Ground-state bootstrap of two coupled Kerr oscillators with two-photon driving

Bosonic modes a and b have, with no cut-off on the number of quanta,
  H = a†²a² + a†a + b†²b² − 2(b†² + b²) − 0.5(a†b + b†a).
Bound its lowest eigenvalue E₀ on both sides.

Bounds, including derived ones, are rounded outwards (lower ones down, upper ones up). Widths and growth factors come from the printed numbers, and keep two significant digits.

Means are taken in a ground state, averaged over (a, b) → (−a, −b) and complex conjugation, so they are real. The equations of motion are
  [a, H] = 2a†a² + a − 0.5b
  [b, H] = 2b†b² − 0.5a − 4b†
Stationarity, ⟨[O, H]⟩ = 0, gives
  O = a²: 4⟨a†a³⟩ + 4⟨a²⟩ − ⟨ab⟩ = 0
  O = a†b: −2⟨a†b†a²⟩ + 2⟨b†²ab⟩ − 0.5⟨a†a⟩ − 4⟨ab⟩ − ⟨b†a⟩ + 0.5⟨b†b⟩ = 0
  O = ab: 2⟨a†a²b⟩ + 2⟨b†ab²⟩ − 0.5⟨a²⟩ + ⟨ab⟩ − 4⟨b†a⟩ − 0.5⟨b²⟩ = 0
  O = b²: 4⟨b†b³⟩ − ⟨ab⟩ + 2⟨b²⟩ − 8⟨b†b⟩ − 4 = 0
No operator lowers the ground energy, so ⟨O†[H, O]⟩ ≥ 0:
  O = a: −2⟨a†²a²⟩ − ⟨a†a⟩ + 0.5⟨b†a⟩ ≥ 0
  O = a†: 2⟨a†²a²⟩ + 5⟨a†a⟩ − 0.5⟨b†a⟩ + 1 ≥ 0
  O = b: −2⟨b†²b²⟩ + 0.5⟨b†a⟩ + 4⟨b²⟩ ≥ 0
  O = b†: 2⟨b†²b²⟩ − 0.5⟨b†a⟩ − 4⟨b²⟩ + 4⟨b†b⟩ ≥ 0
  O = a†a: 0.5⟨b†a⟩ ≥ 0
  O = a†b: 2⟨a†²b†a²b⟩ − 2⟨a†b†²ab²⟩ + 0.5⟨a†b†a²⟩ + 4⟨a†ab²⟩ + 5⟨a†b†ab⟩ − 0.5⟨b†²ab⟩ − 2⟨b†²b²⟩ + 0.5⟨b†a⟩ + 4⟨b²⟩ + ⟨b†b⟩ ≥ 0

For a short certificate, H equals −4.49 + Σ v†Gv, where the positive pivots of G's Gaussian elimination show that it is a sum of squares:
  v = (b², a², b†b, b†², 1), G = [0.89637, 0, 0.03359, 0, −1.947; 0, 1, 0, 0, −0.1302; 0.03359, 0, 0.09105, −0.03359, −0.2050455; 0, 0, −0.03359, 0.01258, 0.04929; −1.947, −0.1302, −0.2050455, 0.04929, 4.442549], pivots ≈ 0.90, 1.0, 0.090, 1.4×10⁻⁵, 0.0012
    v†Gv = a†²a² + b†²b² − 0.1302(a†² + a²) − 1.96489(b†² + b²) − 0.268721b†b + 4.467709
  v = (b, a, b†, a†), G = [0.2639, −0.5089, −0.03511, −0.06748; −0.5089, 0.98253, 0.06748, 0.1302; −0.03511, 0.06748, 0.004821, 0.0089; −0.06748, 0.1302, 0.0089, 0.01747], pivots ≈ 0.26, 0.0012, 1.1×10⁻⁴, 1.7×10⁻⁴
    v†Gv = 0.1302(a†² + a²) + a†a − 0.5(a†b + b†a) − 0.03511(b†² + b²) + 0.268721b†b + 0.022291
So E₀ ≥ −4.49.

By themselves, squares O†O with O above degree 2 add nothing, since their leading terms can't cancel. They count in the rows that impose both ⟨O†O⟩ ≥ 0 and ⟨O†[H, O]⟩ ≥ 0. The table has the least and greatest ⟨H⟩ that the constraints allow, for all O up to a degree, from exactly checked semidefinite duals. The width between them is relative to 0.0359, the best upper bound's gain over the best coherent state, whose energy is about −4.4026.

constraints | free moments | lower | upper | width | seconds
squares only | 25 | −4.4606 | none | — | 0.05
both, degree 2 | 35 | −4.4606 | −2.2789 | 61 | 0.1
both, degree 3 | 76 | −4.4450 | −4.4302 | 0.41 | 0.5
both, degree 4 | 138 | −4.4385267327 | −4.4334 | 0.14 | 7
both, degree 5 | 225 | −4.4385267273 | −4.4385267272 | 2.8×10⁻⁹ | 90

A trial state with 30 oscillator states a mode gives E₀ ≤ −4.4385267272. With constraints left out at degree 4, each bound's distance from the opposite end of the best interval, [−4.4385267273, −4.4385267272], grows by the factor in brackets:

restriction | lower | upper
O above degree 2 only annihilates | −4.4508 (×2.2×10⁶) | −4.4292 (×1.8)
O above degree 2 has at most one creation operator | −4.438575 (×8800) | −4.4317 (×1.3)
no O above degree 2 mixes modes | −4.43921 (×1.2×10⁵) | −4.4310 (×1.5)
⟨O†[H, O]⟩ ≥ 0 only to degree 3, stationarity kept | −4.438526738 (×2.0) | −4.4333 (×1.0)
⟨O†O⟩ only to degree 3 | −4.43910 (×1.0×10⁵) | −4.4318 (×1.3)

With ⟨H⟩ at most the trial state's energy, the constraints bound other means, beside uncertified values.

mean of | certified at degree 4 | an optimum with squares only
a†a | [0.29665, 0.29666] | 0.32
b†b | [2.12275, 2.12277] | 2.20
a†²a² | [0.03107, 0.03108] | 0.028
a†² + a² | [0.33345, 0.33346] | 0.32
a†b + b†a | [1.54851, 1.54852] | 1.63
a†b† + ab | [1.50911, 1.50912] | 1.51
a†b†ab | [0.60056, 0.60057] | 0.62

The best coherent state, rounded to a = 0.5 and b = 1.4, gives E₀ ≤ −4.3859. The ratio ⟨a†²a²⟩/⟨a†a⟩² is in [0.3530, 0.3532], so the number distribution is narrower than Poisson's. The covariance of a†a and b†b is negative, in [−0.02919, −0.02914].